# Selected configuration interaction with a rigorous bound on everything left out: 5 electrons in 4 orbitals of O=CH···H···SCH₃ with H1 1.11 Å from C2 and 2.62 Å from S

The reacting complex O=CH···H···SCH₃, with H1 1.11 Å from C2 and 2.62 Å from S, in a straight line. We keep 5 electrons in 4 localized ROHF/cc-pVDZ orbitals of the doublet, and freeze the other 36. Filled in the mean field: 1 = s(S), 2 = σ(H1–C2). Half filled: 3 = p(S). Empty: 4 = σ*(H1–C2). The exchange integrals (pq|pq) listed below are rounded up, to keep the repulsion positive.

H = Σ h_pq E_pq + ½ Σ (pq|rs) (E_pq E_rs − δ_qr E_ps), where E_pq = a†_p↑ a_q↑ + a†_p↓ a_q↓. It is defined by these rounded integrals, in millihartree, with h_pq = h_qp and (pq|rs) = (qp|rs) = (rs|pq). Any others are zero.
h11 = −2108, h22 = −1985, h33 = −1649, h44 = −1086, h12 = −13, h13 = 65, h14 = 18, h23 = 8, h24 = −74, h34 = −4
(11|11) = 554, (11|22) = 182, (11|33) = 465, (11|44) = 189, (22|22) = 705, (22|33) = 193, (22|44) = 635, (33|33) = 464, (33|44) = 200, (44|44) = 626
(12|12) = 1, (13|13) = 95, (14|14) = 3, (23|23) = 5, (24|24) = 152, (34|34) = 7
(11|12) = 3, (11|14) = −17, (11|23) = −16, (11|24) = 26, (11|34) = 30, (22|12) = −8, (22|13) = −33, (22|14) = 8, (22|23) = 36, (22|24) = −8, (22|34) = −29, (33|12) = 4, (33|14) = −10, (33|23) = −16, (33|24) = 28, (33|34) = 28, (44|12) = −6, (44|13) = −35, (44|14) = 7, (44|23) = 28, (44|34) = −29
(12|13) = −4, (12|14) = −1, (12|23) = −1, (12|24) = 4, (12|34) = 1, (13|14) = 9, (13|23) = 2, (13|24) = −9, (13|34) = 3, (14|23) = 1, (14|24) = −3, (14|34) = −2, (23|24) = −11, (23|34) = −3, (24|34) = 9

Proved bounds are rounded outwards, and the gaps between them come from the printed numbers. Means, estimates and other approximate numbers below are rounded one at a time, so a list of them can miss its exact total in the last digit, and one that shows as zero may just be small.

Let E be the lowest energy of 5 electrons with total spin 1/2. Diagonalizing H among a few configurations gives an upper bound, and second-order perturbation theory estimates what the others add. The aim is to turn that estimate into a lower bound, without using any matrix element between two of the others. Write n1 = E_11, T12 = E_12 + E_21 and so on.

## A cheap bound that depends only on the occupations

Let δn = n − (2, 2, 1, 0), and let X_pq be δn_p for p = q and T_pq for p < q. Let W = ½ Σ (pq|rs) X_pq X_rs, summed over p ≤ q and r ≤ s. Then H − W is a one-electron operator, which is h plus the mean field's Hartree potential, less its Hartree energy and the self-interaction ½ Σ (pr|rq) E_pq:
H − W = −6842.5 − 497.5 δn1 − 449.5 δn2 − 154.5 δn3 + 368 δn4 − 16 T12 + 0.5 T13 − 8.5 T14 + 19.5 T23 − 4 T24 + 27.5 T34
Completing the square on each T in W leaves a screened repulsion between the δn alone. Rounded, with its diagonal lowered until an exact Cholesky factorization shows that W − W′ is a sum of squares, it is
W′ = 179 δn1² + 179.5 δn2² + 170.5 δn3² + 193 δn4² + 334 δn1 δn2 + 327 δn1 δn3 + 332 δn1 δn4 + 338 δn2 δn3 + 353 δn2 δn4 + 336 δn3 δn4
Squaring a_p ± a_q and its adjoint shows that ±T_pq is at most n_p + n_q, at most 4 − n_p − n_q, and so at most 2. Bound each T in H − W by the first of these if the mean field puts fewer than two electrons in p and q, by the second if it puts more, and otherwise by 2. Then H ≥ M, where
M = −6915 − 481 δn1 − 414 δn2 − 162 δn3 + 340.5 δn4 + W′

From here on, write the occupations in a row, and measure energies from that of the mean-field determinant 2210, which is −6634. M is −281 there, so it is a poor bound by itself. But it is positive for most occupations, and only two of the 16 ways to occupy the orbitals with this spin have M ≤ 0:
2210: −281, 2120: −17

## Completing the square on the coupling

Let P project on some chosen occupations, with all their spin couplings, and Q on the rest. Take an energy L below the M of all the rest, and let D = Q (M − L) Q and C = Q H P. Then
H − L = (D + C)† D⁻¹ (D + C) + Q (H − M) Q + [P (H − L) P − C† D⁻¹ C].
The first two terms are nonnegative, so E ≥ L whenever the small matrix in brackets is. That matrix is second-order perturbation theory, with M in its denominators in place of the true energies. In each round below, the matrix in brackets was checked to be positive in exact arithmetic, and the upper bound, which is the lowest eigenvalue of PHP rounded up, was checked too. We stop if the two bounds differ by less than 1 millihartree plus 12% of the upper bound's size. Start with P as the occupations just listed.

## Round 1

P has two states. The upper bound is 0.0, and the highest L that works is −18.1. The lowest eigenvector x of the matrix in brackets has its main weights of about 1.00 on 2210.
For the main occupations outside P, the table shows the length v of the part of Hx that has them, the mean energy H̄ of that part, and how much it lowers the energy of x in perturbation theory and in the bound. The table has up to ten of them, those for which its last column is largest.

| occupations | v | H̄ | M | v²/(H̄ − L) | v²/(M − L) |
| --- | --- | --- | --- | --- | --- |
| 2111 | 3.7 | 717 | 493 | 0.0 | 0.0 |
| 2102 | 9.0 | 1672 | 1058 | 0.0 | 0.1 |
| 2021 | 11.0 | 1490 | 761 | 0.1 | 0.2 |
| 2012 | 152.0 | 1755 | 1306 | 13.0 | 17.4 |
| 1211 | 4.2 | 1200 | 580.5 | 0.0 | 0.0 |
| 1202 | 2.0 | 2689 | 1155.5 | 0.0 | 0.0 |
| 1121 | 13.5 | 1384 | 834.5 | 0.1 | 0.2 |
| 1112 | 4.2 | 2023 | 1389.5 | 0.0 | 0.0 |
| 0221 | 9.0 | 1722 | 957 | 0.0 | 0.1 |
| 0212 | 3.0 | 3184 | 1522 | 0.0 | 0.0 |

Summed over everything outside P, with unrounded values, the energy of x is lowered by about 13.4 in perturbation theory and by 18.1 in the bound.
In the table, the difference is largest for 2012, so move that into P.

## Round 2

P has three states. The upper bound is −13.0, and the highest L that works is −13.9. The lowest eigenvector x of the matrix in brackets has its main weights of about 0.99 on 2210.

Summed over everything outside P, with unrounded values, the energy of x is lowered by about 0.4 in perturbation theory and by 0.8 in the bound.
The two bounds are now close, so stop here.

## Result

So −6647.9 ≤ E ≤ −6647.0 is proved for this Hamiltonian. The window is 0.9 millihartree wide, against the 13 by which the upper bound lies below the mean-field determinant. Diagonalizing in floating point gives E ≈ −6647.5, which isn't part of the proof.

# The same method for 5 electrons in 4 orbitals of O=CH···H···SCH₃ with H1 1.22 Å from C2 and 1.73 Å from S

The reacting complex O=CH···H···SCH₃, with H1 1.22 Å from C2 and 1.73 Å from S, in a straight line. We keep 5 electrons in 4 localized ROHF/cc-pVDZ orbitals of the doublet, and freeze the other 36. Filled in the mean field: 1 = s(S), 2 = σ(H1–C2). Half filled: 3 = p(S). Empty: 4 = σ*(H1–C2). The exchange integrals (pq|pq) listed below are rounded up, to keep the repulsion positive.

H = Σ h_pq E_pq + ½ Σ (pq|rs) (E_pq E_rs − δ_qr E_ps), where E_pq = a†_p↑ a_q↑ + a†_p↓ a_q↓. It is defined by these rounded integrals, in millihartree, with h_pq = h_qp and (pq|rs) = (qp|rs) = (rs|pq). Any others are zero.
h11 = −2230, h22 = −2149, h33 = −1743, h44 = −1287, h12 = −104, h13 = 109, h14 = 51, h23 = 72, h24 = −146, h34 = −34
(11|11) = 553, (11|22) = 266, (11|33) = 428, (11|44) = 278, (22|22) = 624, (22|33) = 323, (22|44) = 591, (33|33) = 409, (33|44) = 327, (44|44) = 600
(12|12) = 11, (13|13) = 84, (14|14) = 15, (23|23) = 60, (24|24) = 140, (34|34) = 47
(11|12) = 12, (11|13) = 10, (11|14) = −38, (11|23) = −69, (11|24) = 26, (11|34) = 70, (22|12) = 1, (22|13) = −65, (22|14) = 13, (22|23) = 85, (22|24) = 47, (22|34) = −60, (33|12) = 11, (33|13) = −4, (33|14) = −16, (33|23) = −41, (33|24) = 18, (33|34) = 42, (44|12) = 4, (44|13) = −61, (44|14) = 12, (44|23) = 70, (44|24) = 48, (44|34) = −59
(12|13) = −23, (12|14) = −8, (12|23) = −14, (12|24) = 18, (12|34) = 7, (13|14) = 18, (13|23) = −3, (13|24) = −13, (13|34) = 13, (14|23) = 15, (14|24) = −6, (14|34) = −14, (23|24) = −33, (23|34) = −43, (24|34) = 32

Let E be the lowest energy of 5 electrons with total spin 1/2.

## A cheap bound that depends only on the occupations

Let δn = n − (2, 2, 1, 0), and let X_pq be δn_p for p = q and T_pq for p < q. Let W = ½ Σ (pq|rs) X_pq X_rs, summed over p ≤ q and r ≤ s. Then H − W is a one-electron operator, which is h plus the mean field's Hartree potential, less its Hartree energy and the self-interaction ½ Σ (pr|rq) E_pq:
H − W = −7174.5 − 495.5 δn1 − 463.5 δn2 − 132 δn3 + 377 δn4 − 69 T12 + 6 T13 − 17.5 T14 + 36.5 T23 − 4 T24 + 44 T34
Completing the square on each T in W leaves a screened repulsion between the δn alone. Rounded, with its diagonal lowered until an exact Cholesky factorization shows that W − W′ is a sum of squares, it is
W′ = 201 δn1² + 199 δn2² + 182 δn3² + 212 δn4² + 380 δn1 δn2 + 366 δn1 δn3 + 383 δn1 δn4 + 378 δn2 δn3 + 397 δn2 δn4 + 382 δn3 δn4
Squaring a_p ± a_q and its adjoint shows that ±T_pq is at most n_p + n_q, at most 4 − n_p − n_q, and so at most 2. Bound each T in H − W by the first of these if the mean field puts fewer than two electrons in p and q, by the second if it puts more, and otherwise by 2. Then H ≥ M, where
M = −7304 − 420.5 δn1 − 358 δn2 − 133.5 δn3 + 333 δn4 + W′

From here on, write the occupations in a row, and measure energies from that of the mean-field determinant 2210, which is −6924. M is −380 there, so it is a poor bound by itself. But it is positive for most occupations, and only three of the 16 ways to occupy the orbitals with this spin have M ≤ 0:
2210: −380, 2120: −152.5, 1220: −76

## Completing the square on the coupling

In each round below, the matrix in brackets was checked to be positive in exact arithmetic, and the upper bound, which is the lowest eigenvalue of PHP rounded up, was checked too. Start with P as the occupations just listed.

## Round 1

P has three states. The upper bound is 0.0, and the highest L that works is −32.6. The lowest eigenvector x of the matrix in brackets has its main weights of about 1.00 on 2210.

| occupations | v | H̄ | M | v²/(H̄ − L) | v²/(M − L) |
| --- | --- | --- | --- | --- | --- |
| 2201 | 2.8 | 681 | 98.5 | 0.0 | 0.1 |
| 2111 | 57.6 | 826 | 325 | 3.9 | 9.3 |
| 2102 | 30.2 | 1539 | 826.5 | 0.6 | 1.1 |
| 2021 | 32.9 | 1345 | 557.5 | 0.8 | 1.8 |
| 2012 | 138.7 | 1761 | 1058 | 10.7 | 17.6 |
| 1211 | 16.2 | 1230 | 403.5 | 0.2 | 0.6 |
| 1202 | 13.6 | 2192 | 907 | 0.1 | 0.2 |
| 1121 | 35.2 | 1328 | 630 | 0.9 | 1.9 |
| 0221 | 17.8 | 1707 | 742.5 | 0.2 | 0.4 |
| 0212 | 14.9 | 2810 | 1247 | 0.1 | 0.2 |

Summed over everything outside P, with unrounded values, the energy of x is lowered by about 17.4 in perturbation theory and by 33.2 in the bound.
In the table, the difference is largest for 2111 and 2012, so move those into P.

## Round 2

P has six states. The upper bound is −15.0, and the highest L that works is −22.6. The lowest eigenvector x of the matrix in brackets has its main weights of about 0.99 on 2210.

| occupations | v | H̄ | M | v²/(H̄ − L) | v²/(M − L) |
| --- | --- | --- | --- | --- | --- |
| 2201 | 10.8 | 681 | 98.5 | 0.2 | 1.0 |
| 2102 | 32.7 | 1539 | 826.5 | 0.7 | 1.3 |
| 2021 | 33.9 | 1345 | 557.5 | 0.8 | 2.0 |
| 1211 | 21.7 | 1223 | 403.5 | 0.4 | 1.1 |
| 1202 | 11.6 | 2192 | 907 | 0.1 | 0.1 |
| 1121 | 32.1 | 1334 | 630 | 0.8 | 1.6 |
| 1112 | 16.5 | 1972 | 1132.5 | 0.1 | 0.2 |
| 1022 | 1.8 | 2170 | 1364 | 0.0 | 0.0 |
| 0221 | 15.4 | 1707 | 742.5 | 0.1 | 0.3 |
| 0212 | 13.9 | 2810 | 1247 | 0.1 | 0.2 |

Summed over everything outside P, with unrounded values, the energy of x is lowered by about 3.2 in perturbation theory and by 7.7 in the bound.
In the table, the difference is largest for 2201, 2102, 2021, 1211 and 1121, so move those into P.

## Round 3

P has 13 states. The upper bound is −17.9, and the highest L that works is −18.8. The lowest eigenvector x of the matrix in brackets has its main weights of about 0.99 on 2210.

Summed over everything outside P, with unrounded values, the energy of x is lowered by about 0.4 in perturbation theory and by 0.9 in the bound.
The two bounds are now close, so stop here.

## Result

So −6942.8 ≤ E ≤ −6941.9 is proved for this Hamiltonian. The window is 0.9 millihartree wide, against the 17.9 by which the upper bound lies below the mean-field determinant. Diagonalizing in floating point gives E ≈ −6942.4, which isn't part of the proof.

# The same method for 5 electrons in 4 orbitals of O=CH···H···SCH₃ with H1 1.50 Å from C2 and 1.45 Å from S

The reacting complex O=CH···H···SCH₃, with H1 1.50 Å from C2 and 1.45 Å from S, in a straight line. Bond lengths in Å: C2–O 1.19. We keep 5 electrons in 4 localized ROHF/cc-pVDZ orbitals of the doublet, and freeze the other 36. Filled in the mean field: 1 = sp(S), 2 = σ(H1–S). Half filled: 3 = sp(C2) − p(O) + p(S). Empty: 4 = σ*(C2–H1–S). The exchange integrals (pq|pq) listed below are rounded up, to keep the repulsion positive.

H = Σ h_pq E_pq + ½ Σ (pq|rs) (E_pq E_rs − δ_qr E_ps), where E_pq = a†_p↑ a_q↑ + a†_p↓ a_q↓. It is defined by these rounded integrals, in units of 5 millihartree, with h_pq = h_qp and (pq|rs) = (qp|rs) = (rs|pq). Any others are zero.
h11 = −429, h22 = −445, h33 = −290, h44 = −282, h12 = −40, h13 = 9, h14 = −23, h23 = 23, h24 = 12, h34 = 37
(11|11) = 113, (11|22) = 69, (11|33) = 47, (11|44) = 69, (22|22) = 112, (22|33) = 70, (22|44) = 104, (33|33) = 85, (33|44) = 74, (44|44) = 106
(12|12) = 5, (13|13) = 5, (14|14) = 7, (23|23) = 15, (24|24) = 24, (34|34) = 14
(11|12) = 1, (11|13) = 8, (11|14) = 1, (11|23) = −16, (11|24) = 11, (11|34) = −16, (22|12) = 8, (22|13) = −7, (22|14) = 10, (22|23) = −7, (22|24) = −18, (22|34) = −7, (33|12) = 1, (33|13) = −6, (33|14) = 2, (33|23) = 13, (33|24) = −4, (33|34) = 14, (44|12) = 4, (44|13) = −5, (44|14) = 7, (44|23) = −1, (44|24) = −20, (44|34) = −3
(12|13) = −3, (12|14) = 5, (12|23) = −3, (12|24) = 1, (12|34) = −2, (13|14) = −4, (13|23) = −2, (13|24) = 2, (13|34) = −3, (14|23) = −2, (14|24) = −1, (14|34) = −1, (23|24) = −5, (23|34) = 11, (24|34) = −1

Let E be the lowest energy of 5 electrons with total spin 1/2.

## A cheap bound that depends only on the occupations

Let δn = n − (2, 2, 1, 0), and let X_pq be δn_p for p = q and T_pq for p < q. Let W = ½ Σ (pq|rs) X_pq X_rs, summed over p ≤ q and r ≤ s. Then H − W is a one-electron operator, which is h plus the mean field's Hartree potential, less its Hartree energy and the self-interaction ½ Σ (pr|rq) E_pq:
H − W = −1381 − 83 δn1 − 91 δn2 − 30.5 δn3 + 62.5 δn4 − 24 T12 + 6 T13 − 2 T14 − 11 T23 + 5 T24 + 4 T34
Completing the square on each T in W leaves a screened repulsion between the δn alone. Rounded, with its diagonal lowered until an exact Cholesky factorization shows that W − W′ is a sum of squares, it is
W′ = 39.5 δn1² + 38.5 δn2² + 32.5 δn3² + 40.5 δn4² + 72 δn1 δn2 + 68 δn1 δn3 + 75 δn1 δn4 + 70 δn2 δn3 + 78 δn2 δn4 + 72 δn3 δn4
Squaring a_p ± a_q and its adjoint shows that ±T_pq is at most n_p + n_q, at most 4 − n_p − n_q, and so at most 2. Bound each T in H − W by the first of these if the mean field puts fewer than two electrons in p and q, by the second if it puts more, and otherwise by 2. Then H ≥ M, where
M = −1416 − 53 δn1 − 56 δn2 − 17.5 δn3 + 58.5 δn4 + W′

From here on, write the occupations in a row, and measure energies from that of the mean-field determinant 2210, which is −1333. M is −83 there, so it is a poor bound by itself. But it is positive for most occupations, and only four of the 16 ways to occupy the orbitals with this spin have M ≤ 0:
2210: −83, 2201: −6, 2120: −43.5, 1220: −43.5

## Completing the square on the coupling

In each round below, the matrix in brackets was checked to be positive in exact arithmetic, and the upper bound, which is the lowest eigenvalue of PHP rounded up, was checked too. Start with P as the occupations just listed.

## Round 1

P has four states. The upper bound is 0.00, and the highest L that works is −11.01. The lowest eigenvector x of the matrix in brackets has its main weights of about 0.96 on 2210 and 0.02 on 2120.

| occupations | v | H̄ | M | v²/(H̄ − L) | v²/(M − L) |
| --- | --- | --- | --- | --- | --- |
| 2111 | 18.17 | 162.6 | 32.5 | 1.90 | 7.59 |
| 2102 | 1.76 | 264.0 | 110.5 | 0.01 | 0.03 |
| 2021 | 2.31 | 254.0 | 73 | 0.02 | 0.06 |
| 2012 | 23.06 | 325.0 | 150 | 1.58 | 3.30 |
| 1211 | 7.19 | 190.6 | 33.5 | 0.26 | 1.16 |
| 1202 | 2.69 | 300.0 | 112.5 | 0.02 | 0.06 |
| 1121 | 7.59 | 285.4 | 71 | 0.19 | 0.70 |
| 1022 | 2.34 | 439.0 | 187.5 | 0.01 | 0.03 |
| 0221 | 4.70 | 346.0 | 81 | 0.06 | 0.24 |
| 0212 | 6.72 | 434.0 | 160 | 0.10 | 0.26 |

Summed over everything outside P, with unrounded values, the energy of x is lowered by about 4.17 in perturbation theory and by 13.45 in the bound.
In the table, the difference is largest for 2111 and 2012, so move those into P.

## Round 2

P has seven states. The upper bound is −3.13, and the highest L that works is −6.40. The lowest eigenvector x of the matrix in brackets has its main weights of about 0.94 on 2210, 0.02 on 2111 and 0.03 on 1220.

| occupations | v | H̄ | M | v²/(H̄ − L) | v²/(M − L) |
| --- | --- | --- | --- | --- | --- |
| 2102 | 0.16 | 264.0 | 110.5 | 0.00 | 0.00 |
| 2021 | 4.06 | 254.0 | 73 | 0.06 | 0.21 |
| 1211 | 12.76 | 191.4 | 33.5 | 0.82 | 4.08 |
| 1202 | 3.14 | 300.0 | 112.5 | 0.03 | 0.08 |
| 1121 | 8.13 | 289.3 | 71 | 0.22 | 0.85 |
| 1112 | 4.76 | 340.0 | 149 | 0.07 | 0.15 |
| 1022 | 3.72 | 439.0 | 187.5 | 0.03 | 0.07 |
| 0221 | 4.24 | 346.0 | 81 | 0.05 | 0.21 |
| 0212 | 6.65 | 434.0 | 160 | 0.10 | 0.27 |
| 0122 | 0.07 | 512.0 | 195.5 | 0.00 | 0.00 |

Summed over everything outside P, with unrounded values, the energy of x is lowered by about 1.39 in perturbation theory and by 5.91 in the bound.
In the table, the difference is largest for 1211, so move that into P.

## Round 3

P has nine states. The upper bound is −3.33, and the highest L that works is −4.64. The lowest eigenvector x of the matrix in brackets has its main weights of about 0.98 on 2210.

| occupations | v | H̄ | M | v²/(H̄ − L) | v²/(M − L) |
| --- | --- | --- | --- | --- | --- |
| 2102 | 0.94 | 264.0 | 110.5 | 0.00 | 0.01 |
| 2021 | 5.65 | 254.0 | 73 | 0.12 | 0.41 |
| 1202 | 0.77 | 300.0 | 112.5 | 0.00 | 0.01 |
| 1121 | 4.96 | 282.0 | 71 | 0.09 | 0.33 |
| 1112 | 5.54 | 345.2 | 149 | 0.09 | 0.20 |
| 1022 | 0.48 | 439.0 | 187.5 | 0.00 | 0.00 |
| 0221 | 3.47 | 346.0 | 81 | 0.03 | 0.14 |
| 0212 | 6.84 | 434.0 | 160 | 0.11 | 0.28 |
| 0122 | 0.02 | 512.0 | 195.5 | 0.00 | 0.00 |

Summed over everything outside P, with unrounded values, the energy of x is lowered by about 0.44 in perturbation theory and by 1.37 in the bound.
In the table, the difference is largest for 2021, 1121, 1112, 0221 and 0212, so move those into P.

## Round 4

P has 16 states. The upper bound is −3.77, and the highest L that works is −3.79. The lowest eigenvector x of the matrix in brackets has its main weights of about 0.98 on 2210.

Summed over everything outside P, with unrounded values, the energy of x is lowered by about 0.01 in perturbation theory and by 0.01 in the bound.
The two bounds are now close, so stop here.

## Result

So −1336.79 ≤ E ≤ −1336.77 is proved for this Hamiltonian. The window is 0.02 wide (about 0.10 millihartree), against the 3.77 by which the upper bound lies below the mean-field determinant. Diagonalizing in floating point gives E ≈ −1336.78, which isn't part of the proof.